The order of the low levels of LiHe₂H⁶⁺ (line, R = 2 bohr)

Two electrons move in the continuum around fixed nuclei: He(1), Li, He(2) and H lie on a line in that order, with spacing R, where R = 2. In atomic units Ĥ = h₁ + h₂ + 1/r₁₂, with h = −∇²/2 − 2/r_He(1) − 3/r_Li − 2/r_He(2) − 1/r_H. Energies omit the nuclear repulsion, 2/2 + 2·6/2 + 3/4 + 4/4 + 2/6 ≈ 9.083. The point group is C∞v, of whose rotations about the z axis only multiples of 45° are used to sort the states. Levels are numbered 1¹Σ⁺, 2¹Σ⁺, … in each sector. How much of their order can be proved?

Bounds are rounded outwards (lower ones down, upper ones up). Gaps come from the printed numbers.

The states of h below −1.52 are counted by the eigenvalues above 1 of its Birman–Schwinger kernel. Expanding that in 2024 Sturmians, with a bound on the rest, shows that eigenvalue number 25 is at most 0.979, so there are only 24: 10×σ + 5×π + 2×δ. Gaussian orbitals |i⟩ approximate those, and 5×σ + 3×π more allow for correlation. Bounds on their residuals prove h ≥ Σ eᵢ|i⟩⟨i| − 1.52(1 − P), where P projects on all 35. These are the main ones used below, with their radius about the centre of charge, their mean inverse distance from each kind of centre (which shows where they sit) and their e:

orbital | √⟨r²⟩ | ⟨1/r_He(1)⟩ | ⟨1/r_Li⟩ | ⟨1/r_He(2)⟩ | ⟨1/r_H⟩ | e
1σ | 0.764 | 0.50 | 3.00 | 0.50 | 0.25 | −6.763
2σ | 1.61 | 0.29 | 0.57 | 1.94 | 0.46 | −4.529
3σ | 2.43 | 1.89 | 0.60 | 0.32 | 0.18 | −4.226
1π | 1.60 | 0.44 | 0.85 | 0.48 | 0.26 | −3.146
4σ | 1.8 | 0.43 | 0.81 | 0.81 | 0.45 | −2.976
5σ | 2.1 | 0.75 | 0.87 | 0.37 | 0.22 | −2.786
6σ | 3.1 | 0.27 | 0.38 | 0.71 | 0.92 | −2.488

Without repulsion a configuration has its bare energy, the sum of its e. A state with an electron outside P is only known to lie above −6.763 − 1.52 = −8.283, a ceiling on every bound from these orbitals. Bazley's projection restores part of the repulsion: by Cauchy–Schwarz, 1/r₁₂ is at least the operator that is (Q r₁₂ Q)⁻¹ on a set Q of configurations and 0 elsewhere, so that replacement lowers every level. Here Q holds all 1225 products, and the true Ĥ in the same space gives upper bounds (29 s). Each gap is relative to the level's distance below the one-electron ion at −6.754.

level | leading configuration (uncertified) | its bare energy | lower | upper | gap
1¹Σ⁺ | (1σ)² 95% | −6.763 − 6.763 = −13.526 | −11.962 | −11.794 | 3.3%
1³Σ⁺ | 1σ 2σ 99% | −6.763 − 4.529 = −11.292 | −10.771 | −10.750 | 0.53%
2¹Σ⁺ | 1σ 2σ 97% | −6.763 − 4.529 = −11.292 | −10.743 | −10.713 | 0.76%
2³Σ⁺ | 1σ 3σ 99% | −6.763 − 4.226 = −10.989 | −10.460 | −10.437 | 0.62%
3¹Σ⁺ | 1σ 3σ 97% | −6.763 − 4.226 = −10.989 | −10.428 | −10.392 | 0.99%
1³Π | 1σ 1π 95% | −6.763 − 3.146 = −9.909 | −9.226 | −9.200 | 1.1%
1¹Π | 1σ 1π 90% | −6.763 − 3.146 = −9.909 | −9.172 | −9.129 | 1.8%
3³Σ⁺ | 1σ 4σ 78% | −6.763 − 2.976 = −9.739 | −9.164 | −9.142 | 0.92%
4¹Σ⁺ | 1σ 4σ 59% | −6.763 − 2.976 = −9.739 | −9.117 | −9.084 | 1.4%
4³Σ⁺ | 1σ 5σ 79% | −6.763 − 2.786 = −9.549 | −8.954 | −8.931 | 1.1%
5¹Σ⁺ | 1σ 5σ 53% | −6.763 − 2.786 = −9.549 | −8.890 | −8.840 | 2.4%
5³Σ⁺ | 1σ 6σ 63% | −6.763 − 2.488 = −9.251 | −8.837 | −8.798 | 1.9%

The same calculation puts every other level at −8.783 or above, so exactly 5·1 + 1·2 + 5·3 + 1·6 = 28 states lie lower, counting each level's spin and spatial degeneracy. The proved order is 1¹Σ⁺ < 1³Σ⁺ < 2¹Σ⁺ < 2³Σ⁺ < 3¹Σ⁺ < 1³Π < {1¹Π, 3³Σ⁺} < 4¹Σ⁺ < 4³Σ⁺ < 5¹Σ⁺ < 5³Σ⁺, with overlapping enclosures in braces.

Separate Temple–Lehmann bounds with correlated Gaussians narrow 1¹Σ⁺ to [−11.806920, −11.8068722], 1³Σ⁺ to [−10.751293, −10.750816], 2¹Σ⁺ to [−10.71520, −10.71503], 3¹Σ⁺ to [−10.39556, −10.39530] and 1³Π to [−9.20472, −9.20327].

Where one configuration makes up at least half of both a triplet and a singlet of the same symmetry, the best of these enclosures test Hund's rule. The means are those of the pure configuration in each spin:

configuration | levels | ⟨r₁₂⟩ | ⟨1/r₁₂⟩ | singlet − triplet | lower level
1σ 2σ | 1³Σ⁺, 2¹Σ⁺ | 2.04, 2.00 | 0.539, 0.580 | [0.035616, 0.036263] | triplet
1σ 3σ | 2³Σ⁺, 3¹Σ⁺ | 2.01, 1.98 | 0.549, 0.599 | [0.04144, 0.06470] | triplet
1σ 1π | 1³Π, 1¹Π | 1.59, 1.48 | 0.749, 0.881 | [0.03127, 0.07572] | triplet
1σ 4σ | 3³Σ⁺, 4¹Σ⁺ | 1.93, 1.85 | 0.675, 0.824 | [0.025, 0.080] | triplet
1σ 5σ | 4³Σ⁺, 5¹Σ⁺ | 1.82, 1.78 | 0.653, 0.811 | [0.041, 0.114] | triplet